Six particles with anharmonic springs in two dimensions: the lowest level of each permutation symmetry

Six particles of equal mass move in the two-dimensional continuum at zero total momentum, with H = Σpᵢ²/2m + Σv(rᵢⱼ) over 15 pairs and v(r) = r² + r⁴. Units are ħ = m = 1. Functions of their positions are sorted by Young diagrams, from the symmetric [6] to the antisymmetric [1,1,1,1,1,1]. Bound the bottom E of the spectrum for each diagram. Which orderings follow?

Bounds and ranges are rounded outwards (lower ends down, upper ends up). Gaps come from the printed numbers.

Pairs. At zero total momentum H is the sum over pairs of ap² + v with a = 2/6 (Hall–Post), so an even pair is above that operator's lowest even level, and an odd pair above its lowest odd one. These are at least 1.536 and 3.318. On average, even pairs outnumber odd ones by the diagram's content, Σ(column − row).
Stars. H is also half the sum, over each choice of a central particle, of the others moving independently around it in ap² + v with a = 1/5 (Lévy-Leblond). They must fill its levels as if each column of the diagram were one kind of fermion. Let Fₙ be the sum of the lowest n states; labels such as 1p count the levels within a partial wave. A column of length n then contributes [(6 − n)Fₙ + nFₙ₋₁]/2. The lowest states are at or above 1.141 (1s), 2.448 (1p ×2) and 3.884 (1d ×2).
diagram | content | even, odd pairs | pairs: E ≥
[6] | 15 | 15, 0 | 23.04
[5,1] | 9 | 12, 3 | 28.38
[4,2] | 5 | 10, 5 | 31.95
[4,1,1] | 3 | 9, 6 | 33.73
[3,3] | 3 | 9, 6 | 33.73
[3,2,1] | 0 | 7.5, 7.5 | 36.40
[3,1,1,1] | −3 | 6, 9 | 39.07
[2,2,2] | −3 | 6, 9 | 39.07
[2,2,1,1] | −5 | 5, 10 | 40.86
[2,1,1,1,1] | −9 | 3, 12 | 44.42
[1,1,1,1,1,1] | −15 | 0, 15 | 49.77
Stars beat pairs for none of these; for [1,1,1,1,1,1] they give 3 F₅ ≥ 41.41.

Upper bounds come from one determinant for each column, a product that has exactly that symmetry because the columns fill nested sets of oscillator orbitals, the lowest being exp(−r²/2s), filled in the order x, y, xx, xy, …. With Q quanta, their internal kinetic energy is (Q + 5)/2s, and their potential energy is a sum of Talmi integrals Iₖ, the means of v in the densities r²ᵏ exp(−r²/2s). As v is convex in r², any tangent α + λr² lies below it, and that solvable problem bounds E from the same side (envelope theory). The gap to the best lower bound is relative to the trial state's kinetic energy.
diagram | Q | ⟨V⟩ | s | E ≤ | envelope: E ≥ | gap
[6] | 0 | 15I₀ | 0.184 | 23.17 | 20.84 | 0.96%
[5,1] | 1 | 12I₀ + 3I₁ | 0.177 | 28.59 | 25.64 | 1.2%
[4,2] | 2 | (39/4)I₀ + (9/2)I₁ + (3/4)I₂ | 0.172 | 34.15 | 30.60 | 11%
[4,1,1] | 2 | 9I₀ + 6I₁ | 0.173 | 33.97 | 30.60 | 1.2%
[3,3] | 3 | (33/4)I₀ + (9/2)I₁ + (9/4)I₂ | 0.168 | 39.84 | 35.71 | 17%
[3,2,1] | 3 | 7I₀ + 7I₁ + I₂ | 0.169 | 39.55 | 35.71 | 13%
[3,1,1,1] | 4 | (23/4)I₀ + (35/4)I₁ − (7/4)I₂ + (9/4)I₃ | 0.163 | 45.77 | 40.95 | 17%
[2,2,2] | 4 | 5I₀ + 8I₁ + 2I₂ | 0.166 | 45.12 | 40.95 | 15%
[2,2,1,1] | 5 | (69/16)I₀ + (153/16)I₁ − (33/16)I₂ + (51/16)I₃ | 0.16 | 51.61 | 46.33 | 17%
[2,1,1,1,1] | 6 | (21/8)I₀ + (93/8)I₁ − (33/8)I₂ + (39/8)I₃ | 0.158 | 57.53 | 51.84 | 16%
[1,1,1,1,1,1] | 8 | 15I₁ − 9I₂ + 9I₃ | 0.153 | 69.59 | 63.20 | 15%

What follows. The bounds order 52 of the 55 pairs of diagrams, through chains of these steps: [6] is below [5,1]; [5,1] is below [4,2] and [4,1,1]; [4,2] and [4,1,1] are below [3,3] and [3,2,1]; [3,3] and [3,2,1] are below [3,1,1,1] and [2,2,2]; [3,1,1,1] and [2,2,2] are below [2,2,1,1]; [2,2,1,1] is below [2,1,1,1,1]; and more. Among them is [4,1,1] < [3,3], where neither diagram comes from the other by moving boxes downwards. The step from [6] to [5,1] costs between 5.21 and 5.55.